Quantum Max Cut on a graph with 8 vertices and 13 edges

On 8 qubits, hᵢⱼ = (1 − SWAPᵢⱼ)/2 projects on a singlet. Bound the top eigenvalue λ of Σ hᵢⱼ over the 13 edges 1–2, 1–4, 2–3, 2–5, 3–4, 3–5, 3–6, 3–8, 4–5, 5–6, 5–8, 6–7, 7–8.

Bounds are rounded outwards (lower ones down, upper ones up). Percentages come from the printed bounds, and the share of λ that the matching achieves is rounded down.

Any state's score bounds λ from below. A maximum cut, {1,3,5,7} | {2,4,6,8}, misses 3–5, and scores 12/2 as a product state. Singlets on the matching 1–4, 2–5, 3–8, 6–7 leave 1/4 on the other edges, and score 4 + 9/4 = 6.25.

From above, a star of d edges has Σh ≤ (d+1)/2, so the positive parts of 2⟨h⟩ − 1 form a fractional matching. Its dual, yᵢ + yⱼ ≥ 1 with y = 1 on {1,3,5,7} (0 elsewhere), gives λ ≤ (13 + 4)/2 = 8.5.

Squares of Hermitian operators are nonnegative, and expand by h² = h and {hᵢⱼ, hᵢₖ} = (hᵢⱼ + hᵢₖ − hⱼₖ)/2. Images are under the 16 symmetries generated by (6 8), (3 5), (2 4) and (1 7)(2 6)(4 8).
  (9 − 5h₁₂ − 4(h₂₃ + h₂₅))² = 81 − 45h₁₂ − 38(h₂₃ + h₂₅) − 10(h₁₃ + h₁₅) − 8h₃₅, weight 7, 4 images
  (8 − 3(h₂₃ + h₃₄ + h₃₆ + h₃₈) − 5h₃₅)² = 64 − 18(h₂₃ + h₃₄ + h₃₆ + h₃₈) − 25h₃₅ − 4.5(h₂₄ + h₂₆ + h₂₈ + h₄₆ + h₄₈ + h₆₈) − 7.5(h₂₅ + h₄₅ + h₅₆ + h₅₈), weight 2, 2 images
The weighted sum is ≥ 0, with constant 4×7×81 + 2×2×64 = 2524. Dropping non-edges, each coefficient of −h should reach 317:
  1–2, 1–4, 6–7, 7–8: 7×45 = 315, short by 2 each
  8 edges like 2–3: 7×38 + 2×18 + 2×7.5 = 317
  3–5: 4×7×8 + 2×2×25 = 324
Since h ≤ 1, λ ≤ (2524 + 8)/317 < 7.9874.

Diagonalization certifies 7.81173 ≤ λ ≤ 7.81174. Measured from the lower end, the stars are 8.8% off and these squares 2.2%. At level k of a hierarchy, a semidefinite program finds the best sum of squares of degree-k polynomials in Paulis or swaps:
  Pauli level 1 (8 moments): λ ≤ 11.5001, 47% off
  swap level 1 (41 moments): λ ≤ 7.8129, 0.015% off
  Pauli level 2 (41 moments): λ ≤ 7.81206, 0.0042% off
  swap level 1 plus products of two edges (73 moments, 0.1 s): λ ≤ 7.81174, <0.001% off

Total spin 4 scores 0. For each lower total spin S, the top eigenvalue, and its bound from swap level 1 with ⟨hS²⟩ = S(S+1)⟨h⟩ imposed:
  S = 3, irrep [7,1], dimension 8 − 1 = 7: x/2 ≈ 3.281, where x² − 9x + 16 = 0; bound 3.281
  S = 2, irrep [6,2], dimension 28 − 8 = 20: x/2 ≈ 5.587, where x⁴ − 27x³ + 250x² − 912x + 1056 = 0; bound 5.648
  S = 1, irrep [5,3], dimension 56 − 28 = 28: x/2 ≈ 7.024, where x⁴ − 38x³ + 519x² − 3002x + 6152 = 0; bound 7.104
  S = 0, irrep [4,4], dimension 70 − 56 = 14: x/2 ≈ 7.812, where x² − 21x + 84 = 0; bound 7.812
Only S = 0 has a bound reaching λ.

By the printed squares alone, the matching achieves 6.25/7.9874 ≥ 78.2% of λ.